Completing the square for H₆⁵⁺ as a crossed double fork

Nucleus 1 (charge 1) is at (0,0,0.4); nucleus 2 (charge 1) is at (0,0,−0.4); nuclei 3,4 (charge 1) are at height z = 1, 0.5 from the z axis, at azimuths 0° and 180°; nuclei 5,6 (charge 1) are at height z = −1, 0.5 from the z axis, at azimuths 90° and 270°. They are held fixed. An electron in ℝ³, at distances r₁, …, r₆ from them, has H = −½Δ − 1/r₁ − … − 1/r₆ in atomic units. We bound its ground energy E from below by an inequality that holds point by point.

Bounds are rounded outwards (lower ones down, upper ones up). Gaps, and the percentages of them closed, come from the printed numbers.

For any real vector field F, ‖∇ψ + Fψ‖² ≥ 0 shows that E is at least the infimum of W = V + ½div F − ½|F|², V being H's potential. With unit vectors uᵢ pointing away from the nuclei, div uᵢ = 2/rᵢ. So F = u₁ + u₂ + u₃ + u₄ + u₅ + u₆ cancels V exactly, but reaches |F| = 6 far away and proves only E ≥ −18.

The point group D₂d makes the sites within {1,2} and {3–6} equivalent. The distances are
site | to 1 | to 2 | to 3 | to 4 | to 5 | to 6
1 | 0 | 0.8 | 0.781 | 0.781 | 1.49 | 1.49
3 | 0.781 | 1.49 | 0 | 1 | 2.12 | 2.12

Keep those cusps but let F = Σ fᵢuᵢ weaken with tᵢ = rᵢ/(rᵢ + 1). Then V + ½div F = Σ [(fᵢ − Zᵢ)/rᵢ + ½uᵢ·∇fᵢ], Zᵢ being the charges. Tuning the coefficients, and then searching among round ones nearby, gives
f₁ = 1 − 2t₁ + 2.5t₁t₂ + 1.5t₁(t₅+t₆),
f₃ = 1 − 1.5t₃ − 2.5t₃² + 0.5t₃t₁ − 0.5t₃t₂ + 0.5t₃t₄ + 0.5t₃(t₅+t₆),
and the others by symmetry. Far away every t is 1, so Σ fᵢ = 2×4.5 + 4×(−1.5) = 3 and W = −4.5. At some nearer points, in floating point, with W from the two rounded columns before it:
point | all tᵢ | all fᵢ | V + ½div F | ½F² | W
centroid | 0.29 0.29 0.53 0.53 0.53 0.53 | 1.09 1.09 −0.07 −0.07 −0.07 −0.07 | −4.916 | 0.000 | −4.916
midway 1–3 | 0.28 0.53 0.28 0.45 0.64 0.64 | 1.35 0.89 0.59 0.12 −0.47 −0.47 | −4.231 | 0.354 | −4.585
midway 3–4 | 0.38 0.58 0.33 0.33 0.67 0.67 | 1.55 0.96 0.47 0.47 −0.62 −0.62 | −3.728 | 0.859 | −4.587
midway 1–5 | 0.43 0.21 0.59 0.59 0.43 0.51 | 0.97 1.17 −0.23 −0.23 0.22 −0.05 | −4.484 | 0.758 | −5.242
midway 3–5 | 0.35 0.35 0.51 0.56 0.51 0.56 | 1.17 1.17 −0.01 −0.18 −0.01 −0.18 | −4.314 | 0.907 | −5.221
At a nucleus W stays finite, but can depend on the direction of approach: −5.23 ± 0.01 at 1 and −4.34 ± 0.61 at 3. The lowest value that a search finds is −5.404, at the distances 0.47, 0.94, 0.90, 0.90, 1.7, 1.4 from the nuclei. Points prove nothing between them, so interval arithmetic covers space, up to symmetry, with about 40000 boxes, and proves W ≥ −5.41 in all of them and beyond. Hence E ≥ −5.41.

W is concave in the coefficients, so tuning them is a convex problem. The proved floors below come from unrounded coefficients, tuned with a penalty on their size and a margin far away to spare boxes; the last column is the optimum without those, on sample points and uncertified. If ten million boxes give no proof, the penalty is raised, and the table counts only the last try. Gaps are measured from the top of −5.1372 ≤ E ≤ −5.1356, which 17 Sturmian shells give in 3.0 s.
terms in fᵢ | coefficients | E ≥ | gap/(−E) | boxes | time | optimum
tᵢ | 2 | −6.55 | 28% | 8000 | 0.6 s | −6.53
up to tᵢ² | 4 | −5.72 | 11% | 20000 | 0.2 s | −5.71
up to tᵢ⁴ | 8 | −5.68 | 11% | 600000 | 1.0 s | −5.66
up to tᵢ², tᵢtⱼ | 11 | −5.29 | 3.0% | 600000 | 2.9 s | −5.28
up to tᵢ³, tᵢtⱼ | 13 | −5.206 | 1.4% | 1000000 | 5.7 s | −5.200
up to tᵢ⁴, tᵢtⱼ, tᵢ²tⱼ, tᵢtⱼ² | 29 | −5.17 | 0.67% | 3000000 | 16 s | −5.144

From the optimum −5.71, two more powers of tᵢ close 9% of the gap, and the products tᵢtⱼ instead close 75%. Leaving out one product and its symmetric partners lowers the optimum −5.28 to −5.31 for t₁t₂ (0.8 apart) and −5.31 for t₁t₃ (0.781 apart), but widens the fourth row's optimal gap by under a fifth for t₁t₅ (1.49 apart), t₃t₄ (1 apart) or t₃t₅ (2.12 apart).